A four-state model of the S1–C2 π bond order in 3-fluorothiophene, bounded by hand

3-Fluorothiophene, C₄H₃FS, is the planar ring S–CH–C(F)–CH–CH, numbered 1 to 5 in that order, with F6 on C3. The ring atoms lie on a circle in the yz plane, with z pointing from its centre to S1 and numbers increasing from +z towards +y, and outside bonds are radial. It has S1–C2 = 1.72, C2–C3 = 1.38, C3–C4 = 1.42, C4–C5 = 1.38, C5–S1 = 1.72, C3–F6 = 1.34 and C–H = 1.09 Å. Take the Coulomb Hamiltonian Ĥ of 8 π electrons (44 more are frozen) in 6 orbitals: π₁² π₂² π₃² π₄² of Hartree–Fock (RHF) in cc-pVDZ, and the 2 virtual π combinations closest to the STO-3G space. A is the S1–C2 π bond order, ½(u†v + v†u) summed over spin, for their atomic p_x orbitals u and v. Atomic orbitals are the valence STO-3G functions, projected on the active orbitals and Löwdin-orthogonalized.

Keep only the RHF determinant Φ and the normalized parts π₄² → π₅² of ĤΦ, π₄ → π₅ of AΦ and π₃² → π₅² of ĤΦ. In that order, rounding defines a finite model. With rows separated by semicolons, the energy above Φ's, in 0.01 Eh, is
H = [0, 8, 0, 6; 8, 61, 2, 3; 0, 2, 37, 1; 6, 3, 1, 69],
and A = 0.4085 + 0.01B, with
B = [0, 0, 28, 0; 0, −4, 28, 0; 28, 28, −2, 0; 0, 0, 0, −72].
Enclose ⟨B⟩ in the lowest eigenvector ψ of H, whose eigenvalue is E₀. Bounds are rounded outwards.

The bounds on s² and 2sΔ, and the second proof's energy U, are rounded up before they are used. Widths and the percentage come from the printed numbers.

Without its first row and column, H has Gershgorin discs that start at 61 − 2 − 3 = 56, 37 − 2 − 1 = 34 and 69 − 3 − 1 = 65. By interlacing, its second eigenvalue is at least β = 34. The discs of B give −72 ≤ B ≤ 54. A trial vector with mean energy U and variance σ² is within an angle of ψ whose sine s obeys s² ≤ σ²/(σ² + (β − U)²). If B has mean b and variance Δ² in it, splitting ψ along and across it gives b − 2sΔ − s²(b + 72) ≤ ⟨B⟩ ≤ b + 2sΔ + s²(54 − b).

Φ itself has U = b = 0, σ² = 8² + 6² = 100 and Δ² = 28² = 784. So s² ≤ 100/(100 + 34²) ≈ 0.0797, 2sΔ ≤ 15.9, and ⟨B⟩ lies in [−22, 21].

First-order perturbation theory gives (1, −8/61, 0/37, −6/69), and 20 times that rounds to v = (20, −3, 0, −2). Then v·v = 413, Hv = (−36, −29, −8, −27) and Bv = (0, 12, 476, 144), so U = −579/413 ≈ −1.40194, σ² = 2930/413 − U² ≈ 5.1290, b = −324/413 ≈ −0.785 and Δ² = 247456/413 − b² ≈ 598.6. So s² ≤ 5.1290/(5.1290 + 35.402²) ≈ 0.00408, 2sΔ ≤ 3.13, and ⟨B⟩ lies in [−4.3, 2.6].

Correcting each entry but the first by its residual over H_ii − U gives (20, −3 + 33.2/62.4, 8/38.4, −2 + 29.8/70.4), and 5 times that rounds to v = (100, −12, 1, −8). Then v·v = 10209, Hv = (−144, 46, 5, 13) and Bv = (28, 76, 2462, 576), so U = −15051/10209 ≈ −1.4742874, σ² = 23046/10209 − U² ≈ 0.083897, b = −258/10209 ≈ −0.025 and Δ² = 6399780/10209 − b² ≈ 626.9. So s² ≤ 0.083897/(0.083897 + 35.474²) ≈ 6.67×10⁻⁵, 2sΔ ≤ 0.409, and ⟨B⟩ lies in [−0.44, 0.39].

A second proof needs no gap. If H + λB − L is positive, its mean in ψ gives λ⟨B⟩ ≥ L − E₀ ≥ L − U, with U = −1.4742 from the last v. Each L is just under the lowest eigenvalue of H + λB, found numerically, at the best of 12 round λ of each sign. For λ = 0.01 and L = −1.4783 that matrix is [1.4783, 8, 0.28, 6; 8, 62.4383, 2.28, 3; 0.28, 2.28, 38.4583, 1; 6, 3, 1, 69.7583]. Eliminating from the last row up, exactly but shown rounded, leaves [0.96223, 7.74197, 0.19399; 7.74197, 62.30928, 2.23699; 0.19399, 2.23699, 38.44396], then [0.96125, 7.73068; 7.73068, 62.17912], and finally 0.96125 − 7.73068²/62.17912 ≈ 0.0001. All pivots are positive, so ⟨B⟩ ≥ (−1.4783 + 1.4742)/0.01 = −0.41.

For λ = −0.01 and L = −1.4763 that matrix is [1.4763, 8, −0.28, 6; 8, 62.5163, 1.72, 3; −0.28, 1.72, 38.4963, 1; 6, 3, 1, 71.1963]. Eliminating from the last row up, exactly but shown rounded, leaves [0.97066, 7.74718, −0.36427; 7.74718, 62.38989, 1.67786; −0.36427, 1.67786, 38.48225], then [0.96721, 7.76306; 7.76306, 62.31673], and finally 0.96721 − 7.76306²/62.31673 ≈ 0.0001. All pivots are positive, so ⟨B⟩ ≤ (−1.4763 + 1.4742)/(−0.01) = 0.21.

The second proof's interval is 1.3 times narrower than the first proof's best. Together they put ⟨B⟩ in [−0.41, 0.21], and this model's ⟨A⟩ in [0.4044, 0.4106]. Diagonalization (uncertified) gives E₀ = −1.4756, a second eigenvalue of 36.8 against β = 34, and ⟨B⟩ = −0.101, of whose size the width is 614%. With all ¹A′ states of these orbitals, ⟨A⟩ would be 0.389; the bounds cover neither the truncation nor the rounding.